Entropy of a five-state model with exclusions on the square lattice

Each site of the infinite square lattice is in one of the states a, b, c, d, e. Nearest neighbours may not form the pairs be, cd, ce, dd, de or ee, in either order. All allowed configurations have weight 1. Bound κ = lim Z^(1/N), where Z sums these weights on a rectangle of N sites with free boundaries. The entropy per site is ln κ.

Bounds are rounded outwards (lower ones down, upper ones up). Gaps and percentages come from the printed numbers.

Let λₙ and μₙ be the growth factors of Z per row on an open strip and on a cylinder, with rows of n sites. Building Z column by column instead uses a matrix S that is symmetric, because the weights are mirror symmetric. Rayleigh's principle for S, with half of a strip as trial vector, gives κ^(n−m) ≥ λₙ/λₘ for odd m < n, and tr Sⁿ gives κⁿ ≤ μₙ for even n (Calkin–Wilf).

Each growth factor is the top eigenvalue of a transfer matrix T. Rows equivalent under spatial symmetry form one class. Entry (i, j) sums the weights of all rows of class j that can follow one of class i. Rows that are forbidden, or that nothing can follow, are left out.

Strip of 1, on a, b, c, d, e: T = [1 1 1 1 1; 1 1 1 1 0; 1 1 1 0 0; 1 1 0 0 0; 1 0 0 0 0] maps (46, 42, 35, 25, 13) to (161, 148, 123, 88, 46), so 161/46 ≤ λ₁ ≤ 46/13. Numerically, λ₁ ≈ 3.5133.
Strip of 2, on aa, ab, ac, ad, ae, bb, bc, bd, cc: T = [1 2 2 2 2 1 2 2 1; 1 2 2 2 1 1 2 2 1; 1 2 2 1 1 1 2 1 1; 1 2 1 1 1 1 1 1 0; 1 1 1 1 1 0 0 0 0; 1 2 2 2 0 1 2 2 1; 1 2 2 1 0 1 2 1 1; 1 2 1 1 0 1 1 1 0; 1 2 2 0 0 1 2 0 1] maps (41, 40, 35, 26, 14, 38, 34, 25, 29) to (456, 442, 391, 293, 156, 428, 377, 279, 326), so 442/40 ≤ λ₂ ≤ 293/26. Numerically, λ₂ ≈ 11.147. Closing it changes nothing, so μ₂ = λ₂.
Cylinder of 3, on aaa, aab, aac, aad, aae, abb, abc, abd, acc, bbb, bbc, bbd, bcc, ccc: T = [1 3 3 3 3 3 6 6 3 1 3 3 3 1; 1 3 3 3 2 3 6 6 3 1 3 3 3 1; 1 3 3 2 2 3 6 4 3 1 3 2 3 1; 1 3 2 2 2 3 4 4 1 1 2 2 1 0; 1 2 2 2 2 1 2 2 1 0 0 0 0 0; 1 3 3 3 1 3 6 6 3 1 3 3 3 1; 1 3 3 2 1 3 6 4 3 1 3 2 3 1; 1 3 2 2 1 3 4 4 1 1 2 2 1 0; 1 3 3 1 1 3 6 2 3 1 3 1 3 1; 1 3 3 3 0 3 6 6 3 1 3 3 3 1; 1 3 3 2 0 3 6 4 3 1 3 2 3 1; 1 3 2 2 0 3 4 4 1 1 2 2 1 0; 1 3 3 1 0 3 6 2 3 1 3 1 3 1; 1 3 3 0 0 3 6 0 3 1 3 0 3 1] maps (51, 50, 46, 35, 18, 50, 46, 34, 42, 49, 45, 34, 41, 37) to (1700, 1682, 1545, 1159, 601, 1664, 1527, 1141, 1390, 1646, 1509, 1123, 1372, 1235), so 1123/34 ≤ μ₃ ≤ 1682/50. Numerically, μ₃ ≈ 33.374.

Each eigenvalue lies between a Rayleigh quotient and the largest ratio (Tv)ᵢ/vᵢ of a positive vector (Collatz–Wielandt), and what follows uses those enclosures unrounded, or the exact values. The table takes the best m, and gives the least gap so far in ln κ over the entropy, Δ ≈ 1.17 per site. The time at n = 5 includes finding μ₅.
n | m | κ ≥ | κ ≤ | gap/Δ | time
2 | 1 | 3.1728 | 3.3388 | 4.4% | <0.01 s
3 | 1 | 3.2009 | – | 3.6% | <0.01 s
4 | 3 | 3.2275 | 3.2312 | 0.098% | 0.02 s
5 | 3 | 3.2279 | – | 0.087% | 0.08 s
6 | 5 | 3.22840 | 3.22856 | 0.0042% | 0.5 s
7 | 5 | 3.22841 | – | 0.0040% | 0.6 s
8 | 7 | 3.2284213 | 3.2284301 | 0.00023% | 15 s

Parity matters here: λ₃/λ₂ = 3.22925 exceeds κ and μ₃^(1/3) = 3.2196 is below κ. In ln κ, the row n = 4 lies 0.024% of Δ below the best lower bound and 0.073% above the best upper one, whereas the naive λ₄^(1/4) = 3.283 lies 1.4% above the upper.

Altogether 1.1719932 ≤ ln κ ≤ 1.1719960. Averaging each interaction independently, like Pauling, gives κ ≈ 5 × (3/5)² = 1.8000, whose logarithm lies 50% of Δ below the lower bound.